Density-matrix conditions for a sawtooth ring of 5 triangles in the Hubbard model

The 10 sites have one orbital each, and the 15 bonds are 1–2–3–4–5, 1–5, 1–6, 1–7, 2–6, 2–8, 3–8, 3–9, 4–9, 4–10, 5–7 and 5–10. The Hamiltonian is H = −t Σ hᵢⱼ + Σ εᵢnᵢ + U Σ nᵢ↑nᵢ↓, where hᵢⱼ = Σσ (c†ᵢσ cⱼσ + h.c.) hops along a bond. Here t = −1 and U = 4, so energies are in units of |t|. The site energy εᵢ is 3 on sites 6, 7, 8, 9 and 10, and 0 elsewhere.

We bound E₀, the lowest energy of this finite lattice model with six electrons and any spin, by minimizing ⟨H⟩ under conditions that every two-electron density matrix obeys. The dual solutions are verified in interval arithmetic.

Bounds are rounded outwards (lower ones down, upper ones up). Gaps, gains and their percentages come from the printed numbers.

The one-electron levels are −1.699 (twice), −0.200 (twice), 0.438, 3.081 (twice), 3.818 (twice) and 4.562, so six free electrons leave an open shell, with two in the two orbitals at −0.200. The best determinant found, which breaks spin symmetry with |n↑ − n↓| up to 0.76, gives E₀ ≤ −2.347 and a Lanczos vector of spin 1 over 14,400 determinants gives E₀ ≤ −2.957, a correlation energy of 0.610.

Averaged over spin rotations and the 10 permutations of the sites that preserve H, the one- and two-electron density matrices have 306 distinct entries, which fix ⟨H⟩ and are tied by ⟨Σnᵢ⟩ = 6 and ⟨c†c(Σnᵢ − 6)⟩ = 0. Condition D asks for ⟨A†A⟩ ≥ 0 for every combination A of products cc, which gives blocks of 55 singlet and 45 triplet pairs. Alone, it lets all 15 electron pairs take the ground state of two electrons with the one-body terms divided by 5. That energy is at least −0.5928 for a singlet and −0.6798 for a triplet, so E₀ ≥ 15×(−0.6798) = −10.1970. This puts 3.00 electrons in one orbital.

Q does the same for c†c†, and G for c†c less a constant, with 100 charge and 100 spin operators. T1 and T2 ask for ⟨A†A + AA†⟩ ≥ 0 with A made of ccc or of c†cc, in which three-electron terms cancel; T2 has 1000 spin-½ and 450 spin-3/2 operators. Symmetry splits the blocks further.

conditions | largest block | seconds | E₀ ≥ | gap/correlation energy
DQ | 31 | 0.3 | −4.128 | 192%
DG | 52 | 0.8 | −3.368 | 67%
DQG | 52 | 0.9 | −3.206 | 41%
DQG + T1 | 166 | 4.5 | −3.127 | 28%
DQG + T2 terms within a bond | 52 | 0.8 | −3.206 | 41%
DQG + T2 terms on any two sites | 144 | 1.6 | −3.202 | 40%
DQG + T1 + T2 | 504 | 110 | −3.072 | 19%

The optima found violate the missing conditions by these lowest eigenvalues, for A with a unit vector of coefficients over distinct products of spin orbitals.

optimum | Q (singlet, triplet) | G (charge, spin) | T1 (spin ½, 3/2) | T2 (spin ½, 3/2)
D | −2.0, −0.50 | −6.0, −1.0 | −2.0, −0.50 | −6.0, −1.0
DQ | imposed | −0.27, −0.20 | −0.13, −0.084 | −0.35, −0.27
DG | −0.15, −0.028 | imposed | −0.16, −0.035 | −0.17, −0.082
DQG | imposed | imposed | −0.033, −0.0080 | −0.045, −0.036
DQG + T1 | imposed | imposed | imposed | −0.016, −0.027

A most violated T2 operator at the DQG optimum has 0.3%, 40.9% and 58.8% of its weight on one, two and three sites. Of the 0.134 that T1 and T2 gain together, T1 alone brings 59% and T2 within bonds 0%. Taking one block out of DQG lowers its unrounded bound by 0.840 for D's singlets, 0.178 for G's spin block, 0.152 for Q's singlets, 0.064 for D's triplets and 0.052 for G's charge block, and by under 0.001 for Q's triplets. Some of the uncertified optimal moments compare with the symmetry-averaged trial state's as follows.

moment | DQ | DQG | all five | trial state
⟨n₁⟩ | 0.995 | 1.008 | 1.004 | 1.005
⟨n₆⟩ | 0.205 | 0.192 | 0.196 | 0.195
⟨n₁↑n₁↓⟩ | 0.075 | 0.124 | 0.128 | 0.139
⟨n₆↑n₆↓⟩ | 0.00008 | 0.00009 | 0.001 | 0.001
⟨h₁₂⟩ | −0.912 | −0.893 | −0.875 | −0.883
⟨h₁₆⟩ | −0.415 | −0.411 | −0.422 | −0.425
⟨S₁·S₂⟩ | −0.349 | −0.220 | −0.209 | −0.180
⟨S₁·S₆⟩ | −0.019 | −0.008 | −0.007 | −0.0004
natural occupation 2 | 1.832 | 1.828 | 1.805 | 1.817
natural occupation 3 | 1.017 | 0.980 | 1.005 | 1.016
natural occupation 4 | 1.017 | 0.980 | 1.005 | 1.016
natural occupation 5 | 0.168 | 0.257 | 0.258 | 0.234

As U varies, the first three rungs give these lower bounds.

U | best determinant | trial spin | E₀ ≤ | DQ | DG | DQG | last gap/correlation energy
−4 | −15.195 | 0 | −15.794 | −57.824 | −15.946 | −15.883 | 15%
1 | −5.811 | 1 | −5.873 | −6.037 | −5.935 | −5.900 | 44%
2 | −4.463 | 1 | −4.718 | −5.195 | −4.906 | −4.809 | 36%
4 | −2.347 | 1 | −2.957 | −4.128 | −3.368 | −3.206 | 41%
8 | −0.539 | 0 | −1.305 | −3.276 | −1.913 | −1.780 | 62%
16 | −0.279 | 1 | −0.623 | −2.816 | −1.397 | −1.308 | 199%